Bazley's bounds for two electrons on a sphere

Two electrons on the surface of a sphere in ℝ³ have H = −½(∇₁² + ∇₂²) + V, with V = 5/r along the chord r, for unit radius. For a radius of 5 bohr the energy is E/25 hartree. E is the second level of symmetry ³Dᵉ, whose states are functions of r times x₁y₁ − x₂y₂.

Bounds are rounded outwards (lower ones down, upper ones up). Gaps and other percentages come from the printed numbers.

Write the state as f(r) times the free state with orbital momenta 0 and 2. On f, H = 3 + K + V, and means ⟨…⟩ have the weight r³(4 − r²) on [0, 2]. Here Krᵏ = ¼k(k + 6) rᵏ − k(k + 2) rᵏ⁻², so Kr² = −8 + 4r² and Kr⁴ = −24r² + 10r⁴. ⟨Krᵏ⟩ = 0 and ⟨r⟩ = 48/35 give ⟨r⁻¹⟩ = 4/5, ⟨r²⟩ = 2, ⟨r³⟩ = 64/21, ⟨r⁴⟩ = 24/5, ⟨r⁵⟩ = 256/33, ⟨r⁶⟩ = 64/5, ⟨r⁷⟩ = 3072/143, ⟨r⁸⟩ = 256/7 and ⟨r⁹⟩ = 4096/65.

K has eigenfunctions f₀ = 1, f₁ = 1 − (1/2)r² and f₂ = 1 − (5/4)r² + (5/16)r⁴, at 0, 4 and 10, and ⟨f₁²⟩ = ⟨1 − r² + (1/4)r⁴⟩ = 1 − 2 + 6/5 = 1/5 and ⟨f₂²⟩ = ⟨1 − (5/2)r² + (35/16)r⁴ − (25/32)r⁶ + (25/256)r⁸⟩ = 1 − 5 + 21/2 − 10 + 25/7 = 1/14. If P projects on the first n, Schwarz's inequality gives Bazley's V ≥ P(PV⁻¹P)⁻¹P. K plus this smaller operator is an n × n matrix with all other levels untouched, so its levels are lower bounds. V⁻¹ = r/5 needs
⟨f₀|r|f₀⟩ = ⟨r⟩ = 48/35
⟨f₀|r|f₁⟩ = ⟨r − (1/2)r³⟩ = 48/35 − 32/21 = −16/105
⟨f₁|r|f₁⟩ = ⟨r − r³ + (1/4)r⁵⟩ = 48/35 − 64/21 + 64/33 = 304/1155
⟨f₀|r|f₂⟩ = ⟨r − (5/4)r³ + (5/16)r⁵⟩ = 48/35 − 80/21 + 80/33 = −16/1155
⟨f₁|r|f₂⟩ = ⟨r − (7/4)r³ + (15/16)r⁵ − (5/32)r⁷⟩ = 48/35 − 16/3 + 80/11 − 480/143 = −688/15015
⟨f₂|r|f₂⟩ = ⟨r − (5/2)r³ + (35/16)r⁵ − (25/32)r⁷ + (25/256)r⁹⟩ = 48/35 − 160/21 + 560/33 − 2400/143 + 80/13 = 464/5005.
Normalized, V⁻¹ ≈ [[0.2743, −0.06815, −0.01037], [−0.06815, 0.2632, −0.07667], [−0.01037, −0.07667, 0.2596]], which is inverted before rounding.
For n = 2, inverting and adding K gives [[3.8965, 1.0089], [1.0089, 8.0605]], with second eigenvalue 5.9785 + √(2.082² + 1.0089²) ≈ 8.292 < 10, so E − 3 ≥ 8.292.
For n = 3, inverting and adding K gives [[3.9558, 1.1710, 0.5039], [1.1710, 8.5037, 1.3770], [0.5039, 1.3770, 14.2792]], with second eigenvalue 8.425 < 18, so E − 3 ≥ 8.425.

From above, ⟨1/r − (1/2)r⟩ = 4/5 − 24/35 = 4/35 and ⟨1/r − r + (1/4)r³⟩ = 4/5 − 48/35 + 16/21 = 4/21 give the Ritz matrix [[4.000, 1.278], [1.278, 8.762]], with second eigenvalue 6.381 + √(2.381² + 1.278²) ≈ 9.083. Here are the bounds on E − 3, with gaps relative to V's shift of this level, about 4.47.
n | lower | upper | gap
2 | 8.292 | 9.084 | 18%
3 | 8.425 | 8.495 | 1.6%
4 | 8.448 | 8.475 | 0.60%
8 | 8.4643 | 8.4675 | 0.072%
16 | 8.46658 | 8.46698 | 0.0089%
32 | 8.466894 | 8.466944 | 0.0011%
The last step divides the gap by 0.0089/0.0011 ≈ 8.1 ≈ 2^3.0, and 94% of the rest is the lower bound's, measured from the middle of the final enclosure. Even functions miss the cusp f′(0)/f(0) = 5/3. Inner projections and Rayleigh–Ritz on 6 powers of r, odd ones included (20 ms), give 8.4669411259 ≤ E − 3 ≤ 8.4669411315. Altogether 11.4669411259 ≤ E ≤ 11.4669411315.